45 particles with the Coulomb repulsion 1/r in a periodic 2D cell

45 identical classical particles lie in a periodic cell of area 45, which is a √3 : 2 rectangle. They and their images interact by v(r) = 1/r, in a uniform neutralizing background. Enclose e₀, the least value of the energy per particle e.

Bounds, including those on the frustration, are rounded outwards (lower ones down, upper ones up) after allowing for numerical error, which can move even a round value. Gaps come from the printed bounds.

The edges are 6.243, 7.208, and the wave exp(2πik·x) with indices (n₁ n₂) has k² = q/155.885, where q = 4n₁² + 3n₂². Take Ewald's split v = s + w with s = erfc(√π r)/r, and let a hat denote the Fourier transform. Then e = b + ½ Σ s(r) + ½ Σ m ŵ(k). The first sum is over a particle's partners and images, averaged over particles, and the second over k ≠ 0, with m = |Σ exp(2πik·x)|²/2025. The constant is b = [−ŝ(0) − w(0)]/2 = −2. Both sums are nonnegative, so e₀ ≥ −2.0001.

A Bravais lattice fits if its reciprocal basis has integer indices with determinant ±45. The best found are:
basis | q | first three r (partners) | ½ Σ s | ½ Σ m ŵ | e, at most
(6 3) (5 −5) | 171, 175 | 1.047 (2), 1.06 (2), 1.121 (2) | 0.02015 | 0.02015 | −1.95970
(2 −7) (5 5) | 163, 175 | 1.023 (2), 1.06 (2), 1.155 (2) | 0.02090 | 0.02090 | −1.95820
(6 −1) (3 7) | 147, 183 | 0.971 (2), 1.083 (2), 1.209 (2) | 0.023503 | 0.023503 | −1.95299
(1 7) (6 −3) | 151, 171 | 0.984 (2), 1.047 (2), 1.251 (2) | 0.023513 | 0.023513 | −1.95297
None of 304 numerical descents beats the first.

Following Delsarte and Yudin, move a function g(x) = Σ g_k cos(2πk·x)/45 from the first sum to the second. Both stay nonnegative if g lies below s summed over images and g_k ≥ −ŵ(k), and the bound rises by [g₀ − g(0)]/2. Linear programs find g, and Taylor bounds on boxes prove the inequality. Gaps are relative to the 0.0403 between b and the upper bound. Unused waves have g_k = 0, so their ½ Σ m ŵ is dropped, which is listed for the best trial on the same scale. The relaxed (dual) optimum can give an unused wave an impossible m ≤ −0.002, and the first with k² < 5.5 is named.
q up to | waves | lower bound | gap | dropped | violated | seconds
52 | 50 | −1.9954 | 89% | 50% | m(3 3) = −0.47 | 0.2
103 | 92 | −1.9849 | 63% | 50% | m(0 6) = −0.16 | 0.3
172 | 158 | −1.9806 | 52% | 29% | m(2 8) = −0.13 | 0.8
343 | 318 | −1.96050 | 2.0% | under 0.1% | m(9 3) = −0.25 | 0.9 (second of two passes)
523 | 480 | −1.96002 | 0.79% | under 0.1% | m(5 12) = −0.078 | 2.4
784 | 720 | −1.95998 | 0.69% | under 0.1% | m(14 1) = −0.083 | 4.3
So −1.95998 ≤ e₀ ≤ −1.95970.

Some waves of the best certificate, with m averaged over those related by symmetry (uncertified; 0 means zero within the solvers' tolerance):
indices | number | q | k | ŵ | ŵ + g_k | m, relaxed | m, trial
(0 1) | 2 | 3 | 0.139 | 5.25 | 5.28 | 0 | 0
(1 0) | 2 | 4 | 0.160 | 4.30 | 4.32 | 0 | 0
(1 1) | 4 | 7 | 0.212 | 2.81 | 2.83 | 0 | 0
(3 6) | 4 | 144 | 0.961 | 0.0166 | 0.0023 | 0 | 0
(6 0) | 2 | 144 | 0.961 | 0.0166 | 0.0019 | 0 | 0
(0 7) | 2 | 147 | 0.971 | 0.0154 | 0.0013 | 0 | 0
(6 1) | 4 | 147 | 0.971 | 0.0154 | 0.0014 | 0 | 0
(5 4) | 4 | 148 | 0.974 | 0.0150 | 0.0018 | 0 | 0
(1 7) | 4 | 151 | 0.984 | 0.0138 | 0.00079 | 0 | 0
(6 2) | 4 | 156 | 1.000 | 0.0122 | 0.00053 | 0 | 0
(2 7) | 4 | 163 | 1.023 | 0.0101 | 0 | 0.079 | 0
(6 3) | 4 | 171 | 1.047 | 0.00826 | 0 | 0.32 | 0.50
(4 6) | 4 | 172 | 1.050 | 0.00806 | 0 | 0.16 | 0
(5 5) | 4 | 175 | 1.060 | 0.00747 | 0 | 0.26 | 0.50
(3 7) | 4 | 183 | 1.083 | 0.00610 | 0 | 0.17 | 0
(0 8) | 2 | 192 | 1.110 | 0.00487 | 0 | 0.24 | 0
(6 4) | 4 | 192 | 1.110 | 0.00487 | 0 | 0.059 | 0
(1 8) | 4 | 196 | 1.121 | 0.00441 | 0 | 0.16 | 0.50
(7 0) | 2 | 196 | 1.121 | 0.00441 | 0 | 0.16 | 0
(7 1) | 4 | 199 | 1.130 | 0.00409 | 0 | 0.11 | 0
Over all waves, and from unrounded values, the trial's ½ Σ (ŵ + g_k) m is under 1% of the gap, and its pairs' s − g is the rest.

The infinite triangular crystal has e = −1.960516. This cell provably frustrates it, by between 0.00053 and 0.00082 per particle.